Bounds on the lowest ²E′ and ⁴A₂′ levels of Li₃He⁸⁺ (centred triangle, R = 1 bohr)

Three electrons move in the continuum around fixed nuclei: Li(1), Li(2) and Li(3) form an equilateral triangle, at a distance R from He at its centre, where R = 1. In atomic units Ĥ = h₁ + h₂ + h₃ + 1/r₁₂ + 1/r₁₃ + 1/r₂₃, with h = −∇²/2 − 2/r_He − 3/r_Li(1) − 3/r_Li(2) − 3/r_Li(3). Energies omit the nuclear repulsion, 3·6/1 + 3·9/1.7321 ≈ 33.588. The point group is D3h, with He at (0, 0, 0), Li(1) at (1.00, 0, 0), Li(2) at (−0.50, 0.87, 0) and Li(3) at (−0.50, −0.87, 0). In each of the sectors ²E′ (transforming like x) and ⁴A₂′ (transforming like y(3x² − y²)), the levels are E₀ ≤ E₁ ≤ …, with each multiplet counted once. Enclose E₀.

Bounds are rounded outwards (lower ones and ρ down, upper ones up). Percentage gaps come from the printed numbers.

The simplest bound unites the centres. With the hydrogen-like g_A = −∇²/2 − 11/r_A, h = (2/11)g_He + (3/11)g_Li(1) + (3/11)g_Li(2) + (3/11)g_Li(3), so dropping the repulsion and filling each g's shells gives at least −136.125 for doublets (1s² 2s) and −90.75 for quartets (1s 2s 2p). The states of h below −2.78 are counted by the eigenvalues above 1 of its Birman–Schwinger kernel. Expanding that in 2024 Sturmians, with a bound on the rest, shows that eigenvalue number 29 is at most 0.981, so there are only 28: 6×a₁′ + 6×e′ + 3×a₂″ + 3×e″ + a₂′. Gaussian orbitals |i⟩ approximate those, and a₂′ + 2×e′ + a₁′ + e″ more allow for correlation. Bounds on their residuals prove h ≥ Σ eᵢ|i⟩⟨i| − 2.78(1 − P), where P projects on all 36. These are the main ones used below, with their radius about the centre of charge, their mean inverse distance from each kind of centre (which shows where they sit) and their e:

orbital | √⟨r²⟩ | ⟨1/r_He⟩ | ⟨1/r_Li(1)⟩ | e
1a₁′ | 0.800 | 1.92 | 1.18 | −11.327
1e′ | 1.06 | 1.07 | 1.45 | −9.874
2a₁′ | 1.03 | 1.85 | 1.27 | −7.948
1a₂″ | 1.10 | 1.13 | 0.81 | −6.747
2e′ | 1.2 | 0.98 | 0.89 | −6.076
3e′ | 1.8 | 0.74 | 0.68 | −4.621

Without repulsion a configuration has its bare energy, the sum of its e. Bazley's projection restores part of the repulsion: by Cauchy–Schwarz, 1/r₁₂ is at least the operator that is (Q r₁₂ Q)⁻¹ on a set Q of orbital pairs and 0 elsewhere. One use of it is to split Ĥ into pairs, as half the sum of hᵢ + hⱼ + 2/rᵢⱼ. Each term is then above −19.717 (³E′) as a triplet and −20.544 (¹A₁′) as a singlet. That gives (3/4)(−19.717 − 20.544) ≥ −30.196 for doublets, which have on average 3/2 pairs of each kind, and (3/2)(−19.717) ≥ −29.576 for quartets, whose three pairs are all triplets. With the three projected repulsions kept together, a state with an electron outside P is only known to lie above the other two electrons' bound plus that electron's −2.78. That is a ceiling on the bounds, at −21.535 − 2.78 = −24.315 for doublets and −20.446 − 2.78 = −23.226 for quartets. With all pairs in Q, the sectors with the lowest bounds are:

sector | lowest configuration | bare | configurations | E₀ ≥
²E′ | (1a₁′)² 1e′ | −11.327 − 11.327 − 9.874 = −32.528 | 2744 | −29.755
²A₂′ | 1a₁′ (1e′)² | −11.327 − 9.874 − 9.874 = −31.075 | 1326 | −28.293
²A₁′ | 1a₁′ (1e′)² | −11.327 − 9.874 − 9.874 = −31.075 | 1411 | −28.160
²A₂″ | (1a₁′)² 1a₂″ | −11.327 − 11.327 − 6.747 = −29.401 | 1259 | −26.649
²E″ | 1a₁′ 1e′ 1a₂″ | −11.327 − 9.874 − 6.747 = −27.948 | 2440 | −25.564
⁴A₂′ | 1a₁′ (1e′)² | −11.327 − 9.874 − 9.874 = −31.075 | 638 | −28.951
⁴E′ | 1a₁′ 1e′ 2a₁′ | −11.327 − 9.874 − 7.948 = −29.149 | 1222 | −26.774
⁴E″ | 1a₁′ 1e′ 1a₂″ | −11.327 − 9.874 − 6.747 = −27.948 | 1154 | −25.659
⁴A₁′ | 1a₁′ 1e′ 2e′ | −11.327 − 9.874 − 6.076 = −27.277 | 593 | −25.149
⁴A₁″ | (1e′)² 1a₂″ | −9.874 − 9.874 − 6.747 = −26.495 | 584 | −24.418

The next bare energies in ²E′ are 1a₁′ (1e′)² at −31.075, (1e′)³ at −29.622 and 1a₁′ 1e′ 2a₁′ at −29.149. The next bare energies in ⁴A₂′ are (1e′)² 2a₁′ at −27.696, 1a₁′ 1e′ 2e′ at −27.277 and 1a₁′ 1e′ 3e′ at −25.822. With Q limited to pairs of the lowest orbitals (47 s in all), the ceiling and the first two levels' bounds are:

orbitals | ²E′ ceiling | E₀ ≥ | E₁ ≥ | ⁴A₂′ ceiling | E₀ ≥ | E₁ ≥
3 | −24.410 | −29.945 | −28.674 | −23.285 | −29.086 | −27.099
4 | −24.365 | −29.877 | −28.581 | −23.257 | −29.045 | −26.554
5 | −24.360 | −29.872 | −28.580 | −23.257 | −29.045 | −26.554
8 | −24.346 | −29.837 | −28.531 | −23.248 | −29.009 | −25.670
13 | −24.339 | −29.806 | −28.490 | −23.238 | −28.983 | −25.611
18 | −24.334 | −29.797 | −28.478 | −23.236 | −28.978 | −25.595
28 | −24.329 | −29.784 | −28.462 | −23.233 | −28.968 | −25.573
31 | −24.327 | −29.773 | −28.443 | −23.229 | −28.959 | −25.545
36 | −24.315 | −29.755 | −28.421 | −23.226 | −28.951 | −25.530

For a normalized ψ of K symmetrized correlated Gaussians, λ = ⟨Ĥ⟩ is an upper bound and r = (Ĥ − λ)ψ is the residual. If λ < ρ ≤ E₁, then (Ĥ − E₀)(Ĥ − ρ) ≥ 0, which gives Temple's E₀ ≥ λ − ‖r‖²/(ρ − λ). Even with half its kinetic energy, h is certified to stay above −17.7. So with T the electrons' kinetic energy and any s > 0, Ĥ + c ≥ (T + s)/2 for c = 53.1 + s/2. Dividing the product by Ĥ + c discounts the residual's short wavelengths, and gives the weighted bound E₀ ≥ λ − μ(ρ + c)/(ρ − λ) for a certified μ ≥ 2⟨r|(T + s)⁻¹|r⟩. Both norms are rounded up far enough to cover the rounding of λ.

²E′ has ρ = −28.421, s = 10 and c = 58.1:

K | λ | ‖r‖² | μ | Temple's bound | weighted bound | seconds
2 | −28.604 | 54.6 | 1.27 | −327.0 | −234.574 | 0.4
4 | −29.198 | 47.8 | 0.612 | −90.8 | −52.575 | 1
8 | −29.434 | 40.3 | 0.340 | −69.3 | −39.396 | 2.0
16 | −29.576 | 27.2 | 0.140 | −53.2 | −33.174 | 4.6
32 | −29.629 | 19.6 | 0.0567 | −45.9 | −31.023 | 16
64 | −29.651 | 11.2 | 0.0164 | −38.76 | −30.047 | 64
128 | −29.657 | 5.88 | 0.00444 | −34.42 | −29.764 | 240

In the last row ρ − λ = 1.236, so the weighted bound subtracts 0.00444·29.679/1.236 ≤ 0.107.

⁴A₂′ has ρ = −25.53, s = 10 and c = 58.1:

K | λ | ‖r‖² | μ | Temple's bound | weighted bound | seconds
2 | −28.554 | 60.3 | 0.565 | −48.5 | −34.640 | 0.3
4 | −28.783 | 42.4 | 0.238 | −41.9 | −31.166 | 0.7
8 | −28.881 | 28.7 | 0.0734 | −37.45 | −29.595 | 1.8
16 | −28.909 | 14.0 | 0.0219 | −33.06 | −29.121 | 4.8
32 | −28.9180 | 8.84 | 0.00525 | −31.53 | −28.9685 | 18
64 | −28.92004 | 4.18 | 0.000963 | −30.16 | −28.92930 | 70
128 | −28.92038 | 1.97 | 0.000188 | −29.502 | −28.92219 | 300

In the last row ρ − λ = 3.39038, so the weighted bound subtracts 0.000188·32.57/3.39038 ≤ 0.00181.

Here are the lower bounds together. In brackets is each one's gap to the best upper bound, relative to the ionization energy (the ion's ground energy, from a separate trial function, less this level's upper bound: −21.480 + 29.657 = 8.177 for ²E′) and the mean electron repulsion (2.084 for ⁴A₂′).

method | ²E′ | ⁴A₂′
united centres | −136.125 (1302%) | −90.75 (2967%)
bare | −32.528 (35%) | −31.075 (103%)
pairs | −30.196 (6.6%) | −29.576 (31%)
Bazley, 36 orbitals | −29.755 (1.2%) | −28.951 (1.5%)
Temple | −34.42 (58%) | −29.502 (28%)
weighted | −29.764 (1.3%) | −28.92219 (0.087%)
E₀ ∈ | [−29.755, −29.657] | [−28.92219, −28.92038]

⁴A₂′ − ²E′ is in [0.73481, 0.83462], and the first row whose bound on ⁴A₂′ proves that order is "pairs". Adding at least 33.588 for the centres puts ²E′ above 3.833, at least 17.333 above separated ground-state Li²⁺ + Li²⁺ + Li²⁺ + He²⁺ (−9/2 − 9/2 − 9/2 = −13.5). Adding at least 33.588 for the centres puts ⁴A₂′ above 4.665, at least 18.165 above separated ground-state Li²⁺ + Li²⁺ + Li²⁺ + He²⁺. The lowest doublet is ²E′, as the same methods give ²A₂′ ≥ −28.293, ²A₁′ ≥ −28.160, ²A₂″ ≥ −26.649 and at least −25.564 in every other sector. The lowest quartet is ⁴A₂′, as the same methods give ⁴E′ ≥ −26.774, ⁴E″ ≥ −25.659, ⁴A₁′ ≥ −25.149 and at least −24.418 in every other sector. The last trial functions have these means, which are not bounds (Σ runs over the electrons or their pairs, and equivalent centres are averaged):

state | kinetic energy | r₁₂ | Σ1/rᵢⱼ | Σ1/r_He | Σ1/r_Li(1)
²E′ | 11.573 | 1.39 | 2.607 | 4.407 | 3.891
⁴A₂′ | 13.721 | 1.59 | 2.084 | 3.793 | 4.126